Bounds on the magnetization of the Hubbard model of polypentalene ladder

An infinite chain of C3H units is modelled by one π orbital on each of the sites A, B, C (carbon). Each cell's bonds, with the far end's cell offset in brackets, are of three types:
  α: A–C, C–B(1), with t = 2.4
  β: B–A(1), with t = 2.4
  γ: A–B, with t = 2.2
Coordination numbers are 3 for A and B, and 2 for C.

  H = −Σ_bonds t T_ij + Σ_sites (U/2) q_i²,

with T_ij = Σ_σ (c†_iσ c_jσ + h.c.) and q_i = n_i − 1. Here U = 5. Energies are in eV. There is n = 1 electron per site. Let m be twice the total Sᶻ per site, and e(m) the lowest energy per site at that m. How large can m be in a ground state, with and without a field term −b m?

Bounds are rounded outwards (lower ones down, upper ones up), the lines' intercepts down and trial values Φ up; a tiny safety margin can shift even round values. Percentages come from the printed numbers, and the percentage of saturation is rounded up.

Lower bounds come from Anderson's argument. In a symmetry-averaged state equivalent terms have equal means, so one cell of H − μ Σ q_i − 2bSᶻ has the same mean as any cluster operator h with the same total coefficient for each type of term. That mean is at least the lowest level of h over all particle numbers. The equivalent sites are A ~ B. The coefficients are optimized on the sites B0 A1 B1 C1, and then on C0 A1 B1 C1 A2 B2 C2, there with T_ij and S_i·S_j allowed on further pairs (S_i the spin at i), in 4 s a point. Sites are named by position, so B1 is site B of cell 1. Upper bounds are from matrix-product states of bond dimension up to 56. The gap between the two is given relative to the energy 2.211 that the lowest trial state gains over uncorrelated sites, filled at random so as to minimize just the on-site terms. These have energy 0.

At m = 1/9, with sites numbered from 1 as listed, the coefficients on four sites, at μ = 0 and b = 0.21, round to
  h = −4.8 T_24 − 2.4 T_12 − 2.2 T_23 + 0.07 q_1² + 4.97 q_2² − 0.04 q_3² + 2.5 q_4² + 0.02 Sᶻ_1 − 0.85 Sᶻ_2 − 0.01 Sᶻ_3 − 0.42 Sᶻ_4.
With 0, 1, 2, … electrons the lowest levels are about 7.50, −2.25, −8.23, −8.530, −8.532, −8.530, −8.23, −2.25, 7.50. The proved minimum gives e ≥ [−8.5317 + 0.21 × 1/3]/3 ≥ −2.821. A separate certificate, not shown, has less rounded coefficients, and its own minimum over all particle numbers gives −2.820.

At m = 7/9, the coefficients on four sites, at μ = 0 and b = 4.7, round to
  h = −4.8 T_24 − 2.4 T_12 − 2.2 T_23 + 0.57 q_1² + 4 q_2² + 0.43 q_3² + 2.5 q_4² − 3.46 Sᶻ_1 − 12.17 Sᶻ_2 − 3.17 Sᶻ_3 − 9.4 Sᶻ_4.
The levels are about 7.50, −6.74, −11.50, −13.65, −14.101, −13.65, −11.50, −6.74, 7.50. The proved minimum gives e ≥ [−14.1009 + 4.7 × 7/3]/3 ≥ −1.045.

The table's other lower bounds, including all those on 7 sites, come from separate certificates that are not shown. Unless stated otherwise, what follows uses the better lower bound in each row. Full polarization is m = 1. Each certificate holds at every m, as a line of slope b below e(m).
m | lower bound, 4 sites | lower bound, 7 sites | upper bound | gap | the better bound's line
0 | −2.823 | −2.584 | −2.211 | 17% | −2.584
1/9 | −2.820 | −2.551 | −2.109 | 20% | −2.614 + 0.566m
1/3 | −2.616 | −2.245 | −2.005 | 11% | −2.865 + 1.86m
5/9 | −2.090 | −1.662 | −1.462 | 9.0% | −3.412 + 3.15m
2/3 | −1.568 | −1.310 | −1.152 | 7.1% | −3.443 + 3.199m
7/9 | −1.045 | −0.888 | −0.798 | 4.1% | −3.995 + 3.994m
The fully polarized state is a single product state, with e(1) = 0 exactly.

Without a field, no line may lie above a trial energy at the ground state's m. Here the state with m = 0 reaches −2.211, so m ≤ (−2.211 + 2.865)/1.86 ≤ 0.36. That is 36% of saturation at most. By convexity and spin reversal e(0) is the minimum, so full polarization costs at least 0.000 + 2.211 = 2.211 and at most 0.000 + 2.584 = 2.584 eV per site. To beat the state with m = 7/9, saturation needs b ≥ (0.000 + 0.798)/(2/9) ≥ 3.591.

In a field, m minimizes e − bm. A line a + sm and a trial value Φ of e − bm then require a + (s − b)m ≤ Φ.
  At b = 0.8 the state with m = 1/3 reaches −2.271, so m ≤ (−2.271 + 3.412)/(3.15 − 0.8) ≤ 0.49.
  At b = 1.6 the state with m = 1/3 reaches −2.538, so m ≤ (−2.538 + 3.412)/(3.15 − 1.6) ≤ 0.57.
  At b = 2.4 the state with m = 1/3 reaches −2.805, so m ≥ (−2.805 + 2.614)/(0.566 − 2.4) ≥ 0.10 and m ≤ (−2.805 + 3.995)/(3.994 − 2.4) ≤ 0.75.
  At b = 3.2 the state with m = 7/9 reaches −3.286, so m ≥ (−3.286 + 2.865)/(1.86 − 3.2) ≥ 0.31 and m ≤ (−3.286 + 3.995)/(3.994 − 3.2) ≤ 0.90.

Convexity also brackets the field that holds a given m between chords (lower limits under 0.01 are left out):
  m = 1/9: b ≤ (−1.462 + 2.551)/(4/9) ≤ 2.46
  m = 1/3: b ≤ (−0.798 + 2.245)/(4/9) ≤ 3.26
  m = 5/9: b ≥ (−1.662 + 2.005)/(2/9) ≥ 1.54 and b ≤ (0.000 + 1.662)/(4/9) ≤ 3.74
  m = 2/3: b ≥ (−1.310 + 2.005)/(1/3) ≥ 2.08 and b ≤ (0.000 + 1.310)/(1/3) ≤ 3.93
  m = 7/9: b ≥ (−0.888 + 1.462)/(2/9) ≥ 2.58 and b ≤ (0.000 + 0.888)/(2/9) ≤ 4.00